Rydberg blockade on a king's graph with vacancies (14 atoms), at detuning Δ = 0.5

14 atoms sit on a square grid of spacing 1 (dots are empty):
  1  2  3  4  5
  .  6  7  8  9
 10 11 12 13 14
A radius of 1.6 blockades 33 pairs. No such pair may be doubly excited. In units of half the Rabi frequency, H = −Σ σˣᵢ − Δk on the allowed configurations, where k counts excited atoms and Δ = 0.5. Bound the lowest energy E₀.

Bounds, including those on Hψ/ψ, ⟨k⟩ and the cliques' levels, are rounded outwards (lower ones down, upper ones up). Widths come from the printed bounds.

Keeping the blockade only inside the cliques {1}, {2,3,6,7}, {4,5,8,9}, {10,11}, {12}, {13,14} enlarges the space, which can only lower the energy. Each clique is then a superatom whose drive grows as √size, with lowest level −(0.5 + √(0.25 + 4×4))/2 > −2.266, −(0.5 + √(0.25 + 4×2))/2 > −1.687 and −(0.5 + √(0.25 + 4×1))/2 > −1.281, so E₀ ≥ −2×2.266 − 2×1.687 − 2×1.281 = −10.468.

Off-diagonal elements are ≤ 0, so E₀ ≥ min Hψ/ψ for any ψ > 0 (Barta). The N(k) configurations with k excitations leave at most F(k) atoms free to be excited. Take ψ = 0.77ᵏ. Then Hψ/ψ (last column) is lowest for an excited set that leaves the most free:
k | N | such a set | its free atoms | F | −k/0.77 − 0.5k − 0.77F ≥
0 | 1 | {} | {1…14} | 14 | −10.78
1 | 14 | {1} | {3,4,5,7…14} | 11 | −10.27
2 | 58 | {1,10} | {3,4,5,7,8,9,12,13,14} | 9 | −10.53
3 | 89 | {1,3,5} | {10…14} | 5 | −9.25
4 | 57 | {1,3,5,10} | {12,13,14} | 3 | −9.51
5 | 14 | {1,3,5,10,12} | {14} | 1 | −9.77
6 | 1 | {1,3,5,10,12,14} | {} | 0 | −10.8
So this ψ gives E₀ ≥ −10.80. From above, ψ = 0.75ᵏ weights the rows by N×0.5625ᵏ ≈ 1, 7.88, 18.4, 15.8, 5.71, 0.788, 0.0317. The unrounded weights give ⟨k⟩ ≥ 2.400, so E₀ ≤ −(0.5 + 2/0.75)⟨k⟩ ≤ −7.60.

Now let ψ be any function of k. Barta gives E₀ ≥ −9.76 if every ratio r(k) = ψ(k+1)/ψ(k) has F(k)r(k) ≤ 9.76 − 0.5k − k/r(k−1). Rounding each down:
  r(0) = 9.76/14 → 0.697
  r(1) = (9.76 − 0.5 − 1/0.697)/11 → 0.711
  r(2) = (9.76 − 1 − 2/0.711)/9 → 0.66
  r(3) = (9.76 − 1.5 − 3/0.66)/5 → 0.742
  r(4) = (9.76 − 2 − 4/0.742)/3 → 0.789
  r(5) = (9.76 − 2.5 − 5/0.789)/1 → 0.922
and finally 9.76 − 3 − 6/0.922 ≈ 0.25 ≥ 0. This is a tridiagonal eigenproblem with squared off-diagonals (k+1)F(k) = 14, 22, 27, 20, 15, 6. Rayleigh's upper bound replaces F(k) by its mean (k+1)N(k+1)/N(k), giving 14, 2²×58/14 ≈ 16.6, 3²×89/58 ≈ 13.8, 4²×57/89 ≈ 10.2, 5²×14/57 ≈ 6.14, 6²×1/14 ≈ 2.57.

Or each excited atom brings its own factor:
atoms | neighbours | factor | true occupation ≈
1, 10 | 1: {2,6} | 1.01 | 0.51
5, 14 | 5: {4,8,9} | 0.94 | 0.45
2, 11 | 2: {1,3,6,7} | 0.55 | 0.06
3, 12 | 3: {2,4,6,7,8} | 0.94 | 0.38
4, 13 | 4: {3,5,7,8,9} | 0.55 | 0.06
9 | 9: {4,5,8,13,14} | 0.38 | 0.04
6 | 6: {1,2,3,7,10,11,12} | 0.24 | 0.004
7 | 7: {2,3,4,6,8,11,12,13} | 0.38 | 0.03
8 | 8: {3,4,5,7,9,12,13,14} | 0.24 | 0.004
Of the 234 configurations, none is worse than the first of these three:
  {6,8} excited, none free: −1 − 2/0.24 ≥ −9.334
  {4,6,13} excited, none free: −1.5 − 2/0.55 − 1/0.24 ≥ −9.304
  {2,8,11} excited, none free: −1.5 − 2/0.55 − 1/0.24 ≥ −9.304
So E₀ ≥ −9.334, against −10.80 with one factor.

Barta's and Rayleigh's bounds, each optimized separately, with parameters counted after symmetry and widths relative to the 5.2538 that driving provably gains below −3:
  ψ(k), from the two tridiagonal eigenvalues (6 parameters): [−9.7529, −7.6867], 39%
  a factor per excited atom (9 parameters): [−9.2367, −8.2271], 19%
  × a function of k (14 parameters): [−8.7588, −8.2369], 9.9%
  × a factor per free atom (21 parameters): [−8.3706, −8.2519], 2.3%
  × pair factors at distance 2 in the blockade graph (39 parameters): [−8.3033, −8.2528], 0.96%
  eigenvector (all 234 configurations): [−8.2539, −8.2538]

Elsewhere ψ(k) gives [−3.04, −2.76] at Δ = −4, [−8.39, −6.59] at Δ = 0, [−15.33, −13.45] at Δ = 2 and [−120.31, −120.12] at Δ = 20. For large Δ the ends approach −6Δ − 6/Δ and −6Δ − 2.57/Δ.